Ground-state bootstrap of a circuit of five Josephson junctions on four islands

Superconducting islands 1, 2, 3 and 4 and the ground, 0, are joined by the junctions 1–0, 1–3, 1–4, 2–4 and 3–4 (flux phase π). A junction of the default area, 1, has capacitance C and Josephson energy 0.5, in units of e²/2C. A further capacitance C joins each of 1–0, 2–0, 3–0 and 4–0. H = 4nᵀc⁻¹n + V, where c is the capacitance matrix in units of C, nⱼ = −i ∂/∂φⱼ counts Cooper pairs, with no cut-off, and
  V = −0.5 cos φ₁ − 0.5 cos(φ₁ − φ₄) − 0.5 cos(φ₁ − φ₃) − 0.5 cos(φ₂ − φ₄) + 0.5 cos(φ₃ − φ₄).
Bound the ground energy E₀ on both sides.

Bounds, including derived ones, are rounded outwards (lower ones down, upper ones up). Gaps and growth factors come from the printed numbers.

Here c = [4, 0, −1, −1; 0, 2, 0, −1; −1, 0, 3, −1; −1, −1, −1, 4], so the charging energy is (76n₁² + 32n₁n₂ + 72n₁n₃ + 64n₁n₄ + 140n₂² + 40n₂n₃ + 88n₂n₄ + 104n₃² + 80n₃n₄ + 88n₄²)/59. The ground state is invariant under (φ₁, φ₂, φ₃, φ₄) → (−φ₁, −φ₂, −φ₃, −φ₄). For an angle θ, write i[H, θ] = 2κm with [θ, m] = i, and V′ = i[m, V]. The stationarity of m sin tθ is the recursion 2κt⟨m cos tθ m⟩ = ⟨V′ sin tθ⟩ − ½κt³⟨cos tθ⟩. For instance, at t = 1:
  θ = φ₁: κ = 76/59, m = (19n₁ + 4n₂ + 9n₃ + 8n₄)/19, V′ = (19 sin φ₁ + 11 sin(φ₁ − φ₄) + 10 sin(φ₁ − φ₃) − 4 sin(φ₂ − φ₄) − sin(φ₃ − φ₄))/38
    ⟨m cos θ m⟩ = (1121 − 2888⟨cos φ₁⟩ + 590⟨cos φ₃⟩ + 649⟨cos φ₄⟩ − 1121⟨cos 2φ₁⟩ − 649⟨cos(2φ₁ − φ₄)⟩ − 590⟨cos(2φ₁ − φ₃)⟩ + 236⟨cos(φ₁ + φ₂ − φ₄)⟩ + 59⟨cos(φ₁ + φ₃ − φ₄)⟩ − 59⟨cos(φ₁ − φ₃ + φ₄)⟩ − 236⟨cos(φ₁ − φ₂ + φ₄)⟩)/11552
  θ = φ₁ − φ₄: κ = 100/59, m = 0.44n₁ − 0.28n₂ − 0.04n₃ − 0.56n₄, V′ = 0.22 sin φ₁ + 0.5 sin(φ₁ − φ₄) + 0.24 sin(φ₁ − φ₃) + 0.14 sin(φ₂ − φ₄) − 0.26 sin(φ₃ − φ₄)
    ⟨m cos θ m⟩ = (1475 + 649⟨cos φ₄⟩ − 5000⟨cos(φ₁ − φ₄)⟩ − 767⟨cos(φ₁ − φ₃)⟩ + 413⟨cos(φ₁ − φ₂)⟩ + 708⟨cos(φ₃ − φ₄)⟩ − 649⟨cos(2φ₁ − φ₄)⟩ − 1475⟨cos(2φ₁ − 2φ₄)⟩ − 708⟨cos(2φ₁ − φ₃ − φ₄)⟩ − 413⟨cos(φ₁ + φ₂ − 2φ₄)⟩ + 767⟨cos(φ₁ + φ₃ − 2φ₄)⟩)/20000

For a real periodic F, H is the local energy ε = (H exp F)/exp F plus a positive form in the operators ∂ⱼ − ∂ⱼF. Take
  F = 0.27 cos φ₁ + 0.2 cos(φ₁ − φ₄) + 0.19 cos(φ₁ − φ₃) + 0.19 cos(φ₂ − φ₄) − 0.17 cos(φ₃ − φ₄)
  ∂₁F = −0.27 sin φ₁ − 0.2 sin(φ₁ − φ₄) − 0.19 sin(φ₁ − φ₃)
  ∂₂F = −0.19 sin(φ₂ − φ₄)
  ∂₃F = 0.19 sin(φ₁ − φ₃) + 0.17 sin(φ₃ − φ₄)
  ∂₄F = 0.2 sin(φ₁ − φ₄) + 0.19 sin(φ₂ − φ₄) − 0.17 sin(φ₃ − φ₄)
  ε = (−54325 − 44900 cos φ₁ − 10260 cos φ₃ − 11880 cos φ₄ + 13851 cos 2φ₁ − 37810 cos(φ₁ − φ₄) − 36060 cos(φ₁ − φ₃) − 5320 cos(φ₁ − φ₂) − 14500 cos(φ₂ − φ₄) + 3876 cos(φ₂ − φ₃) + 43180 cos(φ₃ − φ₄) + 11880 cos(2φ₁ − φ₄) + 10260 cos(2φ₁ − φ₃) − 4104 cos(φ₁ + φ₂ − φ₄) − 918 cos(φ₁ + φ₃ − φ₄) + 918 cos(φ₁ − φ₃ + φ₄) + 4104 cos(φ₁ − φ₂ + φ₄) + 10000 cos(2φ₁ − 2φ₄) + 9120 cos(2φ₁ − φ₃ − φ₄) + 9747 cos(2φ₁ − 2φ₃) + 5320 cos(φ₁ + φ₂ − 2φ₄) + 722 cos(φ₁ + φ₂ − φ₃ − φ₄) − 8840 cos(φ₁ + φ₃ − 2φ₄) − 9690 cos(φ₁ − 2φ₃ + φ₄) − 722 cos(φ₁ − φ₂ − φ₃ + φ₄) + 12635 cos(2φ₂ − 2φ₄) − 3876 cos(φ₂ + φ₃ − 2φ₄) + 8092 cos(2φ₃ − 2φ₄))/295000
A sum of squares proves ε ≥ −0.55, so E₀ ≥ −0.55.

At level L, an operator O combines products of up to L of V's exponentials, and of up to L − 1 with one nⱼ. Every state has ⟨O†O⟩ ≥ 0, and the ground state is stationary and has ⟨O†[H, O]⟩ ≥ 0 too. The least and greatest ⟨H⟩ that they allow bound E₀, by exactly checked semidefinite duals. The gap is from the lower bound to the best trial energy, relative to the energy gained from V, −E₀ ≈ 0.301.

L | operators | lower, from ⟨O†O⟩ alone | lower | upper | gap | seconds
1 | 15 | −0.495 | −0.352 | none | 0.17 | 0.1
2 | 99 | −0.3060 | −0.30181 | 1.891 | 0.0022 | 100

Trial states give E₀ ≤ −0.108 (a product state) and E₀ ≤ −0.30116 (all |nⱼ| ≤ 6). The bootstrap's upper bound can't pass about 0.46, the ground energy with n shifted by (0.5, 0.5, 0.5, 0), whose commutators are the same. With constraints left out at level 2:

restriction | lower | distance from the best trial energy grows by
no exponential multiplies an nⱼ | −0.3082 | ×11
no new operator uses φ₁ | −0.316 | ×23
no new operator uses φ₁ − φ₃ | −0.3061 | ×7.6

The constraints bound other means too. The last two columns are uncertified.

mean of | certified at level 2, with ⟨H⟩ ≤ the trial energy | an optimum of ⟨O†O⟩ ≥ 0 at level 1 | product state
cos φ₁ | [0.343, 0.371] | 0.49 | 0.40
cos(φ₁ − φ₃) | [0.170, 0.187] | 0.25 | 0.032

With a flux phase of 0 on junction 3–4 instead, level 2 and a trial state put E₀ in [−0.4018, −0.3997], lower by at least 0.0978. Second-order perturbation theory gives −0.3576, which is provably too low.